An electron in a hard sphere with a rhombic field

In atomic units and without spin, H = ½p² + 8(x² − y²) in the continuum ball r < 1, with ψ = 0 at its wall. Enclose E, the lowest level with L_z ≡ 1 mod 2, odd parity in y and even parity in z. Levels are counted within that sector.

Bounds are rounded outwards (lower ones and floors down, upper ones up). Gaps come from the printed numbers.

Split off U = 8(x² − y²), which is at least −8 in the ball. The rest separates, and local energies bound its first levels:
level | orbital (m) | at least | with U = −8
1 | 2p (1) | 10.09 | 2.09
2 | 4f (1) | 24.41 | 16.41
3 | 4f (3) | 24.41 | 16.41
4 | 3p (1) | 29.83 | 21.83
5 | 6h (1) | 43.76 | 35.76

Try f = r(1 − r)Y(1, 1), where Y(ℓ, m) are normalized spherical harmonics with Condon–Shortley signs, taken real and going as sin mφ.
  (x² − y²)Y(1, 1) = r²[−(2/5)Y(1, 1) + (√210/35)Y(3, 3) + (√14/35)Y(3, 1)], and ⟨r²⟩ = 5/12.
With ⟨½p²⟩ = 21/2, E ≤ 10.5 − 4/3 ≤ 9.17, and the variance is 28.63. Temple's bound E ≥ ⟨H⟩ − variance/(ρ − ⟨H⟩) needs a floor ρ under level 2 but above ⟨H⟩, and 16.41 is one.

To raise it, replace U by sU − 8(1 − s), so that every level rises with s. A floor ρ for one level then stays valid at larger s. There, each negative root of (H − ρ)v = μ(H − ρ)²v in a basis gives a floor ρ + 1/μ for one of the levels below (Lehmann). With 168 polynomials, and each s chosen beforehand from their Ritz values:
s | floor used | new floors, from level 1 | seconds, given the matrices
1 | 35.76 for level 5 | 8.74, 22.93, 24.54, 28.86 | 0.01
With ρ = 22.93 as the floor for level 2, the single function f gives E ≥ 9.167 − 28.63/13.76 ≥ 7.0. Two orthogonal functions, each normalized, do better:
function | row of H | row of H² | coefficient
r(1 − r)Y(1, 1) | 9.167, 2.091 | 112.655, 183.312 | 20
r(1 − r)(r − 5/8)Y(1, 1) | 2.091, 31.435 | 183.312, 1498.971 | −3
That mixture has ⟨H⟩ ≈ 3698.795/409 ≈ 9.044, ⟨H²⟩ ≈ 36555.299/409 ≈ 89.377 and variance 7.58, so 8.49 ≤ E ≤ 9.05.

Lehmann's lower bound is Temple's for the best mixture. Here it and Ritz's upper bound use polynomials in r, x, y and z that vanish at the wall, and Δ ≈ 14.2 is the distance to level 2.
degree | functions | Lehmann from 16.41 | Lehmann from 22.93 | Ritz | gap/Δ | seconds, given the matrices
2 | 1 | 5.2 | 7.0 | 9.2 | 0.15 | 0.004
3 | 2 | 8.01 | 8.50 | 8.98 | 0.034 | 0.004
4 | 5 | 8.63 | 8.727 | 8.764 | 0.0026 | 0.004
5 | 8 | 8.730 | 8.7375 | 8.7422 | 3.3e-4 | 0.004
6 | 14 | 8.7371 | 8.73993 | 8.74084 | 6.4e-5 | 0.004
8 | 30 | 8.740553 | 8.740567 | 8.740579 | 8.5e-7 | 0.005

The best function has ⟨x² − y²⟩ ≈ −0.189 (f has −0.167), and its largest weights are 0.9908 on Y(1, 1), 0.0083 on Y(3, 3), 8.5e-4 on Y(3, 1), 2.5e-5 on Y(5, 5) and 1.0e-6 on Y(5, 3) (uncertified).

Scaling the applied field:
factor | steps in s | level 2's floor before | after | lower | upper
0.1 | 0 | 23.61 | 23.61 | 9.9739 | 9.9740
0.3 | 1 | 22.01 | 23.99 | 9.7216 | 9.7217
0.7 | 2 | 18.81 | 23.40 | 9.1796 | 9.1797
1 | 1 | 16.41 | 22.93 | 8.7405 | 8.7406
1.3 | 1 | 14.01 | 22.45 | 8.2735 | 8.2736